Bounds on the magnetization curve of the spin-1 Heisenberg antiferromagnet on the Kekulé honeycomb lattice, J = (1, 1/2)

Spins 1 sit on the infinite Kekulé honeycomb lattice. Its 2D cell has six sites (A1 to A6), and A6(0,−1) is A6 shifted by (0,−1) cells. Each cell's nine bonds form two symmetry classes:
class 1, J₁ = 1: A1–A2, A1–A4, A2–A3, A3–A6, A4–A5, A5–A6 (making hexagons)
class 2, J₂ = 1/2: A1–A6(0,−1), A2–A5(1,−1), A3–A4(1,0) (making dimers)
H = Σ J Sᵢ·Sⱼ − h Σ Sᶻᵢ counts each bond once, with ħ = 1. Bound the ground-state energy per site e at every h ≥ 0, and the field h* at which all spins become polarized.

Decimal bounds and ranges are rounded outwards (lower ends down, upper ends up). Gaps come from the rounded bounds.

Let c₁, c₂ be the mean of ⟨S·S⟩ over each class, and m that of ⟨Sᶻ⟩. Then e = c₁ + (1/4)c₂ − hm. A piece with total spin T has Tᶻ ≤ T, so any rising line under its levels, plotted against T, is an operator inequality in Tᶻ. Averaged over the piece's symmetry copies, it holds for these means in any state. S₁, S₂, … are a piece's spins as listed, and a sum of spins shares its letter with its quantum number.

The bond A1–A2 has levels −2, −1, 1 at T = 0, 1, 2, so c₁ ≥ max[−2, 2m − 2, 4m − 3].
The bond A1–A6(0,−1) likewise gives c₂ ≥ max[−2, 2m − 2, 4m − 3].
(a) On the three-arm star {A1, A2, A4, A6(0,−1)}, K = S₂+S₃+S₄ and T = S₁+K give S₁·K = (1/2)T(T+1) − (1/2)K(K+1) − 1. Its lowest level for each T is −2, −3, −4, −1, 3 at T = 0, 1, 2, 3, 4, and Tᶻ averages to 4m. So
  2c₁ + c₂ ≥ max[−4, 12m − 10, 16m − 13].
(b) On the two-arm star {A1, A2, A4}, K = S₂+S₃ and T = S₁+K give S₁·K = (1/2)T(T+1) − (1/2)K(K+1) − 1. Its lowest level for each T is −2, −3, −1, 2 at T = 0, 1, 2, 3, and Tᶻ averages to 3m. So
  2c₁ ≥ max[−3, 6m − 5, 9m − 7].

Minimizing e under these, with c₁ ≤ 1, c₂ ≤ 1 and |m| ≤ 1, gives a broken line:
h | optimal c₁, c₂ | optimal m | e ≥
0 to 1 | −3/2, −1 | 1/4 | −7/4 − (1/4)h
1 to 5/2 | −4/3, −4/3 | 1/3 | −5/3 − (1/3)h
5/2 to 5 | −1, −1 | 1/2 | −5/4 − (1/2)h
above 5 | 1, 1 | 1 | 5/4 − h
As e is concave in h, and its slope is at least −1, only the corners need proof, each by a positive combination of the inequalities:
  h = 0: e = (1/4)(2c₁ + c₂) + (1/2)c₁ ≥ −1 − 3/4 = −7/4
  h = 1: e = (1/2)(c₁ − 2m) + (1/4)(2c₁ + c₂) ≥ −1 − 1 = −2
  h = 5/2: e = (c₁ − 2m) + (1/4)(c₂ − 2m) ≥ −2 − 1/2 = −5/2
  h = 5: e = (c₁ − 4m) + (1/4)(c₂ − 4m) ≥ −3 − 3/4 = −15/4

Trial states give upper bounds. In the cone state the spins have azimuth 0° at A1, 180° at A2, 0° at A3, 180° at A4, 0° at A5, 180° at A6 in every cell, and one polar angle θ. So e ≤ −(5/4) sin²θ + (5/4) cos²θ − h cos θ, which is least at cos θ = (1/5)h, up to 1.
State 1 has A1, A3 and A5 down and the rest up: c₁ = −1, c₂ = −1 and m = 0, so e ≤ −5/4.
State 2 has all spins up: c₁ = 1, c₂ = 1 and m = 1, so e ≤ 5/4 − h.

The pieces are added one at a time below. Gaps are relative to 1.250, the size of the trial energy at h = 0. The last column is what the inequalities allow once e is at most the trial energy, before that is rounded.
h | e ≥ from bonds | with (a) | with (b) | e ≤ | gap | m over its saturated value
0 | −2.500 | −2.000 | −1.750 | −1.250 (state 1) | 40% | ≤ 0.50
1 | −2.500 | −2.000 | −2.000 | −1.350 (cone) | 52% | ≤ 0.60
2 | −2.500 | −2.334 | −2.334 | −1.650 (cone) | 55% | ≤ 0.70
3 | −2.750 | −2.750 | −2.750 | −2.150 (cone) | 48% | 0.13 to 0.80
4 | −3.250 | −3.250 | −3.250 | −2.850 (cone) | 32% | 0.28 to 0.90

Above h = 5 the lower bound equals the polarized state's energy, so h* ≤ 5. The cone is lower than that state up to h = 5. So h* = 5 exactly.